Weighted clusters for the spin-1/2 Heisenberg model on the doubled simple cubic lattice, J = (1, 1)

Spins 1/2 sit on the infinite doubled simple cubic lattice (two copies, or layers, joined site by site). Its 3D cell has two sites (A1, A2), and A1(1,0,0) is A1 shifted by (1,0,0) cells. Each cell's seven bonds form two symmetry classes:
class 1, J₁ = 1: A1–A1(1,0,0), A1–A1(0,1,0), A1–A1(0,0,1), A2–A2(1,0,0), A2–A2(0,1,0), A2–A2(0,0,1) (in a layer, making separate nets)
class 2, J₂ = 1: A1–A2 (rungs, making dimers)
H = Σ J Sᵢ·Sⱼ counts each bond once, with ħ = 1. Bound the ground-state energy per site, e.

Bounds are rounded outwards (lower ones down, upper ones up), and a tiny safety margin can shift even round values. Gaps and percentages come from the printed numbers.

Let c₁, c₂ be the means of ⟨S·S⟩ over each class. Then e = 3c₁ + 0.5 c₂. Adding angular momenta shows 6c₁ + c₂ ≥ −9/4 on a seven-arm star (A1, A2, A1(1,0,0), A1(−1,0,0), A1(0,1,0), A1(0,−1,0), A1(0,0,1), A1(0,0,−1)). Multiplying by 0.5 gives e ≥ −1.1250.

Any state bounds e from above. These repeat a unit along the given cell vectors, perhaps with commuting or disjoint gates on top, so that interval arithmetic can evaluate them on the infinite lattice.
optimized unit | repeated by | e ≤
four unentangled spins | (1,1,0) (1,0,1) (0,1,1) | −0.875 + 10⁻⁶
four spins with 14 commuting gates exp(−iθSᶻSᶻ), one a bond, in local axes | (1,1,0) (1,0,1) (0,1,1) | −1.0085
one 16-site cluster | (2,0,0) (0,2,0) (0,0,2) | −0.9587
one 16-site cluster joined by four 4-site gates | (2,0,0) (0,2,0) (0,0,2) | −0.9994

For Anderson's cluster bound, spread one cell's total couplings, 6 for c₁ and 1 for c₂, over the matching terms in a cluster, to make an operator W. Averaged over its symmetry copies, ⟨W⟩ = 2e in the ground state, so e ≥ λ/2 for its lowest eigenvalue λ. The weights can be tuned, and other terms added with weights that cancel over equivalent places, since neither changes that average. These are six of 43 clusters tried with tuned weights, each the best trade-off of bound and simplicity in its size range, except V, picked as a weaker contrast:
I, a class-1 square with one of its 20 neighbours: A1, A1(1,0,0), A1(1,1,0), A1(0,1,0), A2(0,1,0)
II, A1 with its seven neighbours: A1, A2, A1(1,0,0), A1(−1,0,0), A1(0,1,0), A1(0,−1,0), A1(0,0,1), A1(0,0,−1)
III, A1 with its seven neighbours and one further site: A1, A1(−1,0,0), A1(1,0,0), A2, A1(0,1,0), A1(0,−1,0), A1(0,0,1), A1(0,0,−1), A2(1,0,0)
IV, A1 with its seven neighbours and four further sites: A1, A1(−1,0,0), A1(1,0,0), A2, A1(0,1,0), A1(0,−1,0), A1(0,0,1), A1(0,0,−1), A1(0,1,1), A1(0,1,−1), A1(0,−1,1), A1(0,−1,−1)
V, a square with four of its 20 neighbours and four further sites: A1, A2, A2(1,0,0), A1(1,0,0), A1(−1,0,0), A2(−1,0,0), A1(2,0,0), A2(2,0,0), A1(−2,0,0), A2(−2,0,0), A1(3,0,0), A2(3,0,0)
VI, a class-1 bond with its twelve neighbours and two further sites: A1, A1(1,0,0), A2, A2(1,0,0), A1(−1,0,0), A1(2,0,0), A1(0,1,0), A1(0,−1,0), A1(0,0,1), A1(0,0,−1), A1(1,1,0), A1(1,−1,0), A1(1,0,1), A1(1,0,−1), A2(−1,0,0), A1(−2,0,0)

The table has certified lower bounds on e, with the number of free weights in brackets. The gap is from a row's best bound to the best trial state's energy, relative to that energy's magnitude, 1.0085.
cluster | sites | bonds by class | equal weights | tuned weights | added pair terms | added four-site terms | gap | seconds
I | 5 | 4+1 | −1.5645 | −1.5466 (1) | −1.5466 (2) | none free | 53% | <0.1
II | 8 | 6+1 | −1.1251 | none free | none free | none free | 12% | 0.1
III | 9 | 7+2 | −1.2377 | −1.1251 (4) | −1.1251 (10) | −1.1251 (45) | 12% | 0.3
IV | 12 | 14+1 | −1.3143 | −1.1251 (2) | −1.1251 (7) | −1.1251 (38) | 12% | 1
V | 12 | 10+6 | −1.5354 | −1.4430 (4) | −1.4428 (10) | not run | 43% | 0.5
VI | 16 | 18+3 | −1.3018 | −1.1198 (10) | −1.0985 (37) | not run | 8.9% | 35
On VI, tuned weights close 62% of the gap from −1.3018 and added pair terms 7.3%. The 9 sites of III beat the 12 of V by 0.3177.

Number the sites of II from 1 to 8. Equal weights put 1 for c₁ on 1–3, 1–4, 1–5, 1–6, 1–7, 1–8; 1 for c₂ on 1–2. For total Sᶻ = 1, 2, 3, 4, W's lowest levels are −2.2500, −2.2500, −2.2500, 1.7500, and no other sector goes below the least of them. Interval Cholesky factorization proves W ≥ −2.2501, so e ≥ −1.1251.

The best lower bound is the table's entry for VI with added pair terms, whose certificate isn't printed. So −1.0985 ≤ e ≤ −1.0085, which is 0.1335 to 0.2235 below the unentangled state's −0.875. Quantum Monte Carlo on 1024 sites at temperature 1/40 gives an uncertified −1.0238 ± 0.0001, 83% of the way from the lower bound to the upper.
uncertified mean | optimum of cluster VI | best trial state | difference × coefficient in e
c₁ | −0.3123 | −0.2881 | 0.0726
c₂ | −0.3230 | −0.2881 | 0.0175
The last column adds up to 0.0901, which differs from cluster VI's gap of 0.0900 owing to rounding.

Reusing cluster II, without added terms, at other values of J₂ gives these bounds, beside its uncertified means:
J₂ | e ≥ | c₁ | c₂
0.25 | −1.0246 | −0.33 | −0.21
0.5 | −1.0536 | −0.33 | −0.25
0.75 | −1.0871 | −0.33 | −0.29
1.25 | −1.1674 | −0.32 | −0.36
1.5 | −1.2139 | −0.31 | −0.39
2 | −1.3188 | −0.29 | −0.45
Used as a trial state at another J₂, the original ground state has energy e + (0.5 c₂)(J₂ − 1), which can't be below that row's bound. Since e ≤ −1.0085, J₂ = 2 gives c₂ ≥ (−1.3188 + 1.0085)/0.5 ≥ −0.621 and J₂ = 0.25 gives c₂ ≤ (−1.0246 + 1.0085)/(−0.375) ≤ 0.043.